Which occupied and virtual blocks of T1 and T2 matter: 6 electrons in 5 orbitals of cytosine with its H9–N1–C2–N8 dihedral at 0°

Cytosine (C₄H₅N₃O, SMILES Nc1cc[nH]c(=O)n1, with its heavy atoms numbered from the left), with its H9–N1–C2–N8 dihedral at 0°. Bond lengths in Å: N1–C2 1.35; N1–H10 1.00. We keep 6 electrons in 5 localized RHF/6-31G orbitals, and freeze the other 52. Filled in the mean field: 1 = σ(N1–C2), 2 = σ(N1–H10), 3 = p(N1). Empty: 4 = σ*(N1–H10), 5 = σ*(N1–C2).

H = Σ h_pq E_pq + ½ Σ (pq|rs)(E_pq E_rs − δ_qr E_ps), where E_pq = a_p†a_q + b_p†b_q, and a and b annihilate up and down electrons. Our bounds are for this finite model, defined by these rounded integrals, with h_pq = h_qp, (pq|rs) = (qp|rs) = (rs|pq) and all others zero. Repulsion integrals under 3 were replaced by their mean field. All energies are in millihartree.
h11 = −3788, h22 = −3600, h33 = −3155, h44 = −2449, h55 = −2468, h12 = −215, h14 = −10, h15 = −459, h24 = −516, h25 = −48, h45 = 1
(11|11) = 792, (11|22) = 479, (11|33) = 560, (11|44) = 450, (11|55) = 715, (22|22) = 769, (22|33) = 535, (22|44) = 686, (22|55) = 467, (33|33) = 596, (33|44) = 488, (33|55) = 529, (44|44) = 676, (44|55) = 439, (55|55) = 702
(12|12) = 21, (13|13) = 58, (14|14) = 21, (15|15) = 169, (23|23) = 47, (24|24) = 170, (25|25) = 23, (34|34) = 22, (35|35) = 26, (45|45) = 20
(11|12) = 16, (11|14) = −15, (11|15) = 44, (11|24) = 124, (11|25) = 35, (11|45) = −8, (22|12) = 26, (22|14) = 28, (22|15) = 118, (22|24) = 57, (22|25) = −5, (22|45) = −4, (33|12) = 19, (33|14) = −3, (33|15) = 110, (33|24) = 128, (33|25) = 6, (33|45) = −16, (44|12) = 15, (44|14) = 22, (44|15) = 112, (44|24) = 8, (44|25) = −8, (44|45) = −8, (55|12) = 8, (55|14) = −15, (55|15) = 17, (55|24) = 123, (55|25) = 28, (55|45) = −13
(12|14) = 17, (12|15) = 16, (12|24) = 14, (12|25) = 17, (12|45) = 15, (13|23) = 26, (13|34) = 12, (13|35) = 24, (14|24) = −8, (14|25) = 13, (14|45) = 18, (15|24) = 54, (15|25) = −9, (15|45) = −12, (23|34) = 26, (23|35) = 13, (24|25) = 4, (24|45) = −13, (25|45) = 17, (34|35) = 8

We want the energy E of the lowest singlet to within 0.3, using only some blocks of the three-index conditions. A block takes each factor from one class of the mean field's orbitals: occupied (o), {1,2,3}; virtual (v), {4,5}. The variational 2-RDM (two-electron reduced density matrix) lower bound, or bootstrap, is a semidefinite program. Its unknowns are the one- and two-body moments (expectation values), and it minimizes ⟨H⟩ under conditions that the true state meets. The moments that it finds, the minimizer, need not be those of any state. They can be taken real, and averaged over spin rotations and the changes of orbitals' signs that leave H unchanged. We start with the sum rules ⟨N⟩ = 6, ⟨E_pq N⟩ = 6⟨E_pq⟩ and ⟨S²⟩ = 0, and with ⟨O†O⟩ ≥ 0 for every O that removes two electrons (the P condition), adds two (Q) or moves one (G). At each step we try further conditions, shortlist them, and from that list keep the cheapest that meets the target, or else the cheapest that gains at least nine tenths as much as the best. A new block can be a matrix of its own, or share one with other blocks, which adds the entries between them. If it joins the last matrix that we kept, we count only the rise in cost.

For orbital 1, say, α1 = a1†a1, β1 = b1†b1, α1′ = 1 − α1, n1 = E11, m1 = 2 − n1, S1 is its spin, and z1 and d1 project on zero and double occupation. A configuration lists the number of electrons in each orbital. The upper bound comes from a truncated configuration-interaction (CI) trial state, here CISD (up to two electrons moved from 22200), at −12915.732. Its main configurations, with their weights rounded down, are 22200 98.6%, 20220 0.72%, 02202 0.45%, 11211 0.11%. We build several such states with the help of full CI, which is affordable here, and pick one with a small error. Full CI also guides the search, by showing how much is left to gain. Numbers are computed in floating point unless they are called proved. Proved bounds are rounded outwards. Unproved energies and gains can be off by 1 in their last digit, as we round them so that they add up. Working uses the printed numbers, an expectation value given without working uses the unrounded moments, and a 0 may be a small number rounded.

Step 1. P, Q and G give −12916.787, which leaves a gap of 1.055. We show a few of the moments, rounded, in units of 10⁻⁵. We mostly pick ones that differ a lot from the trial state's, or that a test below depends on.
moment | meaning | trial state | minimizer
d5 | σ*(N1–C2) doubly occupied | 491 | 538
m1n4 | holes in σ(N1–C2) times electrons in σ*(N1–H10) | 170 | 397
m2n4 | holes in σ(N1–H10) times electrons in σ*(N1–H10) | 3053 | 3247
m2n5 | holes in σ(N1–H10) times electrons in σ*(N1–C2) | 167 | 401
n4n5 | electrons in σ*(N1–H10) times electrons in σ*(N1–C2) | 124 | 467
E42² | a pair from σ(N1–H10) to σ*(N1–H10) | −16898 | −17468
E51² | a pair from σ(N1–C2) to σ*(N1–C2) | −13407 | −13984
Against the trial state, the minimizer changes the terms of H that move no electrons by +1.47. Among the others, it saves most on moving a pair from σ(N1–C2) to σ*(N1–C2) (−0.98), then a pair from σ(N1–H10) to σ*(N1–H10) (−0.97), then two electrons from σ(N1–C2) and σ(N1–H10) to σ*(N1–H10) and σ*(N1–C2) (−0.30).
With K = n4 + n5 electrons excited, ⟨K(K − 1)⟩/⟨K⟩ would be 1 for double excitations alone. It is 1.00 in the trial state and 1.25 in the minimizer, whose excitations come in larger bunches.

To find the numbered tests, we scan thousands of simple three-index inequalities at the minimizer, and pick a few that it breaks, favouring short ones with a large estimated gain.

Erdahl's T1 condition is ⟨O†O + OO†⟩ ≥ 0 for any sum O of products of three annihilators. The three-body terms cancel.
(1) This tests the amplitude for moving two electrons from σ(N1–C2) and σ*(N1–H10) to σ(N1–H10) and σ*(N1–C2) with the T1 operators u = a2a4b5, v = a1a5b5 and w = a1a4b4, writing (u,v) for ⟨u†v + vu†⟩.
(u,u) = ⟨α2α4β5 + α2′α4′β5′⟩ = ⟨½ m2 − ¼ m2n4 − ¼ m2n5 + ¼ n4n5 + ⅓ S2·S4 − ⅓ S2·S5 − ⅓ S4·S5⟩ = ½(1678) − ¼(3247) − ¼(401) + ¼(467) + ⅓(−71) − ⅓(46) − ⅓(−46) ≈ 20.1
(v,v) = ⟨α1α5β5 + α1′α5′β5′⟩ = ⟨½ m1 + d5 − ½ m1n5⟩ = ½(1116) + 538 − ½(2119) = 36.5
(w,w) = ⟨α1α4β4 + α1′α4′β4′⟩ = ⟨½ m1 + d4 − ½ m1n4⟩ = ½(1116) + 817 − ½(397) = 1176.5
(u,v) = ⟨a1†a5†a4a2⟩ = ⟨⅙ E12E54 − ⅙ E52E14⟩ = ⅙(−92) − ⅙(−84) ≈ −1.3
(u,w) = ⟨a2†b5†b4a1⟩ = ⟨⅓ E21E54 + ⅙ E51E24⟩ = ⅓(−962) + ⅙(1007) ≈ −153
(v,w) = ⟨a5†b5†b4a4⟩ = ⟨½ E54²⟩ = ½(382) = 191
For O = 4u − 3v + w, (O,O) = 16(20.1) + 9(36.5) + 1176.5 − 24(−1.3) + 8(−153) − 6(191) ≈ −512, which is impossible. The trial state gives 304.

T2 is like T1, but for products of a creator followed by two annihilators.
(2) This tests the amplitude for moving two electrons from σ(N1–C2) and σ*(N1–H10) to σ(N1–H10) and σ*(N1–C2) with the T2 operators u = b5†a1a5, v = b5†a2a4 and w = b4†a2a5.
(u,u) = ⟨α1α5β5′ + α1′α5′β5⟩ = ⟨½ n5 − d5 + ⅔ S1·S5⟩ = ½(1169) − 538 + ⅔(−67) ≈ 1.8
(v,v) = ⟨α2α4β5′ + α2′α4′β5⟩ = ⟨½ n4 − ¼ m2n4 + ¼ m2n5 − ¼ n4n5 + ⅓ S2·S4 + ⅓ S2·S5 + ⅓ S4·S5⟩ = ½(1740) − ¼(3247) + ¼(401) − ¼(467) + ⅓(−71) + ⅓(46) + ⅓(−46) ≈ 18.1
(w,w) = ⟨α2β4′α5 + α2′β4α5′⟩ = ⟨½ n5 + ¼ m2n4 − ¼ m2n5 − ¼ n4n5 + ⅓ S2·S4 + ⅓ S2·S5 + ⅓ S4·S5⟩ = ½(1169) + ¼(3247) − ¼(401) − ¼(467) + ⅓(−71) + ⅓(46) + ⅓(−46) ≈ 1156
(u,v) = ⟨a1†a5†a4a2⟩ = ⟨⅙ E12E54 − ⅙ E52E14⟩ = ⅙(−92) − ⅙(−84) ≈ −1.3
(u,w) = ⟨−a2†b5†b4a1⟩ = ⟨−⅓ E21E54 − ⅙ E51E24⟩ = −⅓(−962) − ⅙(1007) ≈ 153
(v,w) = ⟨−a5†b5†b4a4⟩ = ⟨−½ E54²⟩ = −½(382) = −191
For O = 4u − 3v − w, (O,O) = 16(1.8) + 9(18.1) + 1156 − 24(−1.3) − 8(153) + 6(−191) ≈ −991, which is impossible. The trial state gives 281.

A condition's cost is its number of Lagrange multipliers: one for an equation or inequality, and r(r + 1)/2 for each spin block with r rows, which makes 1000 for P, Q and G. Its least eigenvalue is that of its matrix at the current minimizer, in the moments' units, with a row for each distinct product of operators. Its gain is the rise in the bound when we add it and solve again.
condition | cost | least eigenvalue | gain
T1 on ooo | 37 | 98642 | 0.000
T1 on oov | 192 | −44 | 0.229
T1 on ovv | 84 | −34 | 0.159
T1 on vvv | 3 | 98721 | 0.000
T2 on o†oo | 423 | −6.5 | 0.003
T2 on o†ov | 837 | −70 | 0.374
T2 on o†vv | 84 | 98651 | 0.000
T2 on v†oo | 192 | 98597 | 0.000
T2 on v†ov | 378 | −76 | 0.537
T2 on v†vv | 39 | 11 | 0.000
We keep T2 on v†ov, and the gap falls to 0.518.

Step 2.
moment | meaning | trial state | minimizer
d5 | σ*(N1–C2) doubly occupied | 491 | 510
z3 | p(N1) empty | 39 | 53
m1n4 | holes in σ(N1–C2) times electrons in σ*(N1–H10) | 170 | 279
n4n5 | electrons in σ*(N1–H10) times electrons in σ*(N1–C2) | 124 | 284
E42² | a pair from σ(N1–H10) to σ*(N1–H10) | −16898 | −17265

(3) This tests the amplitude for moving two electrons from σ(N1–H10) and σ*(N1–H10) to σ(N1–C2) and σ*(N1–C2) with the T2 operators u = b2†a1a5, v = b5†a1a5 and w = b5†a4a5.
(u,u) = ⟨α1β2′α5 + α1′β2α5′⟩ = ⟨½ m1 − ¼ m1m2 − ¼ m1n5 + ¼ m2n5 + ⅓ S1·S2 + ⅓ S1·S5 + ⅓ S2·S5⟩ = 13
(v,v) = ⟨α1α5β5′ + α1′α5′β5⟩ = ⟨½ n5 − d5 + ⅔ S1·S5⟩ = 18
(w,w) = ⟨α4α5β5′ + α4′α5′β5⟩ = ⟨½ n5 − d5 + ⅔ S4·S5⟩ = 34
(u,v) = ⟨b5†b2α1′ − b5†b2α5⟩ = ⟨−½ E52n5 + ⅓ E52m1 − ⅙ E51E12⟩ = 13
(u,w) = ⟨−a1†b5†b2a4⟩ = ⟨−⅙ E12E54 − ⅓ E52E14⟩ = 28
(v,w) = ⟨a4†a1α5 − a4†a1β5⟩ = ⟨−⅙ E41n5 − ⅓ E51E45⟩ = −23
For O = u − v − w, (O,O) = 13 + 18 + 34 − 2(13) − 2(28) + 2(−23) = −63, which is impossible. The trial state gives 16.3.

T2′ extends T2 by letting each of its two squares add its own single annihilators, on any of the same orbitals, to O.
(4) This tests the spins and occupations of σ(N1–C2) and p(N1) with the T2′ operators u = a3E31, v = m3a1 and w = a3E34.
(u,u) = ⟨m3 − z3 − 2 S1·S3⟩ = 108 − 53 − 2(5) = 45
(v,v) = ⟨m3 + 2 z3⟩ = 108 + 2(53) = 214
(w,w) = ⟨m3 − z3 − 2 S3·S4⟩ = 108 − 53 − 2(0) = 55
(u,v) = ⟨½ m3 + z3⟩ = ½(108) + 53 = 107
(u,w) = ⟨−½ E41m3 + E43E31⟩ = −½(−34) + (−27) = −10
(v,w) = 0
For O = 4u − 2v + w, (O,O) = 16(45) + 4(214) + 55 − 16(107) + 8(−10) − 4(0) = −161, which is impossible. The trial state gives 39.

From here on we list a block on its own only if its least eigenvalue is negative, and among the six lowest for single blocks. We try only a few shared matrices: up to five that add a block to the last matrix that we kept and, from step 3, up to two that pair new blocks of the other type, T1 or T2. Where there are more to choose from, we compare their least eigenvalues, and favour low ones. We solve with 14 conditions, and list 8.
condition | cost | least eigenvalue | gain
T1 on oov | 192 | −12 | 0.022
T2 on o†oo | 423 | −7.5 | 0.006
T2 on o†ov | 837 | −8.4 | 0.045
T2 on v†ov and o†oo in one matrix | 1179 | −14 | 0.091
T2 on v†ov and o†ov in one matrix | 1917 | −28 | 0.184
T2 on v†ov and o†vv in one matrix | 408 | −11 | 0.079
T2 on v†ov and v†oo in one matrix | 696 | −5.2 | 0.032
T2 on v†ov and v†vv in one matrix | 255 | −21 | 0.022
The last addition has cut the gain of T1 on oov from 0.229 to 0.022. We keep T2 on v†ov and o†ov in one matrix, and the gap falls to 0.334.

Step 3.
moment | meaning | trial state | minimizer
n4 | electrons in σ*(N1–H10) | 1651 | 1713
z3 | p(N1) empty | 39 | 45
n4n5 | electrons in σ*(N1–H10) times electrons in σ*(N1–C2) | 124 | 193
S1·S3 | spin correlation of σ(N1–C2) and p(N1) | 0 | 2
E42² | a pair from σ(N1–H10) to σ*(N1–H10) | −16898 | −17222

(5) This tests the spins and occupations of σ(N1–C2) and p(N1) with the T2′ operators u = b3†b1a3, v = α3′a1 and w = β3′a1.
(u,u) = ⟨β1α3β3′ + β1′α3′β3⟩ = ⟨½ m3 − z3 − ⅔ S1·S3⟩ = ½(93) − 45 − ⅔(2) ≈ 0.2
(v,v) = ⟨α1α3′ + α1′α3′⟩ = ⟨½ m3⟩ = ½(93) = 46.5
(w,w) = ⟨α1β3′ + α1′β3′⟩ = ⟨½ m3⟩ = ½(93) = 46.5
(u,v) = ⟨a1†b3†b1a3⟩ = ⟨−⅔ S1·S3⟩ = −⅔(2) ≈ −1.3
(u,w) = ⟨−a1†b3†b1a3⟩ = ⟨⅔ S1·S3⟩ = ⅔(2) ≈ 1.3
(v,w) = ⟨α3′β3′⟩ = ⟨z3⟩ = 45
For O = 2u + v − w, (O,O) = 4(0.2) + 46.5 + 46.5 + 4(−1.3) − 4(1.3) − 2(45) = −6.6, which is impossible. The trial state gives 0.

We solve with 14 conditions, and list 7.
condition | cost | least eigenvalue | gain
T2 on o†oo | 423 | −1.2 | 0.000
T2 on v†ov, o†ov and o†oo in one matrix | 2313 | −3.6 | 0.029
T2 on v†ov, o†ov and o†vv in one matrix | 894 | −7.4 | 0.041
T2 on v†ov, o†ov and v†oo in one matrix | 1452 | −9.1 | 0.069
T2 on v†ov, o†ov and v†vv in one matrix | 579 | −4.2 | 0.011
T1 on ooo and ovv in one matrix | 220 | −7.1 | 0.039
T1 on oov and vvv in one matrix | 231 | −3.5 | 0.003
We keep T1 on ooo and ovv in one matrix, and the gap falls to 0.295.

These three additions cost 2515, and meet the target. Leaving out each matrix in turn would lose 0.230 and 0.039. For comparison, P, Q and G would leave 0.303 with all of T1 at a cost of 875, or 0.223 with all of T2′ at a cost of 10455.

For the conditions that we kept, the Lagrange multipliers write H as a constant plus terms with nonnegative expectation values (a sum-of-squares certificate, too long to print). Rounding them and the trial state, checking in exact arithmetic and rounding the result outwards proves −12916.028 ≤ E ≤ −12915.732.
Evaluating the certificate in the trial state shows where the remaining gap is, rounded so as to add up: 0.009 in P, 0.036 in Q, 0.222 in G, 0.021 in T2 on v†ov and o†ov in one matrix and 0.007 in T1 on ooo and ovv in one matrix. Full CI gives −12915.955, so 0.223 of the gap is the trial state's own error.